When does the well 1/(1 + r)⁵ first bind in the s wave? Pointwise and averaged bounds

Take H = −∇² − g v(r) (ħ = 1, mass ½) in the continuum in three dimensions, with v(r) = 1/(1 + r)⁵. Bound states with ℓ = 0 appear at g = g₁, g₂, …. Write the radial function at zero energy as f/r, and bound g₁ by iterating from f₀ = 1 − 1/(1 + r)². Compare the start 1 − 1/(1 + r)³, and the case of v multiplied by 1/(1 + r)².

Bounds are rounded outwards (lower ones down, upper ones up), and Temple's parameter ρ is rounded down. Errors and gaps come from the printed numbers.

Let h = Gf be the bounded solution of −h″ = v f with h(0) = 0. G has a positive kernel and eigenvalues 1/gⱼ, so g₁ lies between the extremes of f/Gf for any positive f (Collatz–Wielandt). Put fₙ₊₁ = Gfₙ and y = 1 + r.

v f₀ = 1/y⁵ − 1/y⁷
f₁ = 1/20 − 1/(12y³) + 1/(30y⁵)
f₀/f₁ has an interior minimum just above 18.44 at r ≈ 0.86, and has its maximum, from the slopes, 2/(1/12) = 24 at r = 0.
v f₁ = 1/(20y⁵) − 1/(12y⁸) + 1/(30y¹⁰)
f₂ = 1/378 − 1/(240y³) + 1/(504y⁶) − 1/(2160y⁸)
f₁/f₂ has an interior minimum just above 18.856 at r ≈ 1.3, and has its maximum, from the slopes, (1/12)/(13/3024) = 252/13 ≈ 19.385 at r = 0.
v f₂ = 1/(378y⁵) − 1/(240y⁸) + 1/(504y¹¹) − 1/(2160y¹³)
f₃ = 31/221760 − 1/(4536y³) + 1/(10080y⁶) − 1/(45360y⁹) + 1/(285120y¹¹)
f₂/f₃ has its minimum (1/378)/(31/221760) = 1760/93 ≈ 18.925 at r = ∞, and has its maximum, from the slopes, (13/3024)/(41/181440) = 780/41 ≈ 19.024 at r = 0.

G is symmetric, so aᵢ₊ⱼ = ∫₀^∞ v fᵢ fⱼ dr depends only on i + j, and each aₖ/aₖ₊₁ is a Rayleigh quotient above g₁.
a₀ = 1/4 − 1/3 + 1/8 = 1/24 ≈ 0.04166667
a₁ = 1/80 − 1/120 − 1/84 + 7/540 − 1/330 = 73/33264 ≈ 0.002194565, a₀/a₁ = 1386/73 ≈ 18.98630
a₂ = 1/1512 − 1/2268 − 1/1680 + 1/2160 + 1/5040 − 37/181440 + 1/30240 = 1/8640 ≈ 0.0001157407, a₁/a₂ = 1460/77 ≈ 18.96104
a₃ ≈ 6.105382×10⁻⁶, a₂/a₃ = 5847660/308467 ≈ 18.95717
a₄ = 2393/7429968000 ≈ 3.220741×10⁻⁷, a₃/a₄ = 1542335/81362 ≈ 18.95645

Temple's inequality needs a number ρ ≤ g₂. Here Tr G = ∫ r v dr = 1/12 ≈ 0.083333, so g₁ ≤ a₁/a₂ ≤ 18.97 gives g₂ ≥ 1/(1/12 − 1/18.97) ≥ 32.6. With ρ = 32.6, g₁ ≥ (ρaₖ₊₁ − aₖ)/(ρaₖ₊₂ − aₖ₊₁) if the numerator is positive, and k = 0 gives about 0.0298761/0.00157858. The row for fₙ gives the extremes of fₙ₋₁/fₙ, and then Temple's lower and Rayleigh's upper bound from the unrounded moments up to a₂ₙ, each pair with its relative gap.

iterate | least ratio | greatest | gap/g₁ | Temple | Rayleigh | gap/g₁
f₁ | 18.44 | 24.0 | 29% | 18.925 | 18.9611 | 0.19%
f₂ | 18.856 | 19.39 | 2.8% | 18.95546 | 18.95646 | 0.0053%
f₃ | 18.924 | 19.025 | 0.53% | 18.956230 | 18.9562751 | 0.00024%

A validated node count gives 18.95626559 < g₁ < 18.95626560, and g₂ ≈ 81.89. Measured from the middle of that interval, the last step divided the least ratio's error by 3.1 and Rayleigh's by 20. Knowing g₂ ≥ 81.8 would raise Temple's bound at f₂ to 18.956239, and cut its error from 0.0042% to 0.00014%.

Starting instead from f₀ = 1 − 1/(1 + r)³:
v f₀ = 1/y⁵ − 1/y⁸
f₁ = 5/84 − 1/(12y³) + 1/(42y⁶)
f₀/f₁ has its minimum 1/(5/84) = 84/5 = 16.8 at r = ∞, and has its maximum, from the slopes, 3/(3/28) = 28 at r = 0. Indeed f₀ − (84/5)f₁ = 2z³(1 − z³)/5 ≥ 0, with z = 1/y.
v f₁ = 5/(84y⁵) − 1/(12y⁸) + 1/(42y¹¹)
f₂ = 7/2160 − 5/(1008y³) + 1/(504y⁶) − 1/(3780y⁹)
f₁/f₂ has its minimum (5/84)/(7/2160) = 900/49 ≈ 18.367 at r = ∞, and has its maximum, from the slopes, (3/28)/(3/560) = 20 at r = 0. Indeed f₁ − (900/49)f₂ = z³(1 − z³)(8 − 5z³)/1029 ≥ 0, with z = 1/y.
a₀ = 1/4 − 2/7 + 1/10 = 9/140 ≈ 0.06428571
a₁ = 5/336 − 1/49 + 3/280 − 1/546 = 171/50960 ≈ 0.003355573, a₀/a₁ = 364/19 ≈ 19.15789
a₂ = 7/8640 − 31/26460 + 1/1440 − 17/98280 + 1/60480 = 9/50960 ≈ 0.0001766091, a₁/a₂ = 19
So a₁/a₂ gives g₁ ≤ 19.000, an error of 0.23% instead of 0.026%, and f₁/f₂ lies between 18.36 and 20.0, a gap of 8.7% instead of 2.8%.

For v multiplied by 1/(1 + r)², from f₀ = 1 − 1/(1 + r)²:
v f₀ = 1/y⁷ − 1/y⁹
f₁ = 13/840 − 1/(30y⁵) + 1/(56y⁷)
f₀/f₁ has an interior minimum just above 43.2 at r ≈ 0.20, and has its maximum 1/(13/840) = 840/13 ≈ 64.615 at r = ∞.
v f₁ = 13/(840y⁷) − 1/(30y¹²) + 1/(56y¹⁴)
f₂ = 337/1029600 − 13/(25200y⁵) + 1/(3300y¹⁰) − 1/(8736y¹²)
f₁/f₂ has an interior minimum just above 45.12 at r ≈ 0.081, and has its maximum (13/840)/(337/1029600) = 111540/2359 ≈ 47.283 at r = ∞.
a₀ = 1/6 − 1/4 + 1/10 = 1/60 ≈ 0.01666667
a₁ = 13/5040 − 13/6720 − 1/330 + 43/10920 − 1/840 = 149/411840 ≈ 0.0003617910, a₀/a₁ = 6864/149 ≈ 46.06711
a₂ = 1/126720 ≈ 7.891414×10⁻⁶, a₁/a₂ = 596/13 ≈ 45.84615
a₃ ≈ 1.7226349×10⁻⁷, a₂/a₃ = 4489485/98002 ≈ 45.81014
a₄ ≈ 3.7609415×10⁻⁹, a₃/a₄ = 32928672/718915 ≈ 45.80329
Tr G = 1/30 ≈ 0.033333 and g₁ ≤ a₁/a₂ ≤ 45.85 allow ρ = 86.7. Temple's quotient at f₂ is about (7.04383×10⁻⁶)/(1.53810×10⁻⁷), so the moments give 45.7956 ≤ g₁ ≤ 45.8033, while f₁/f₂ lies between 45.12 and 47.3. These gaps are 0.017% and 4.8% of the node count's g₁ ≈ 45.80.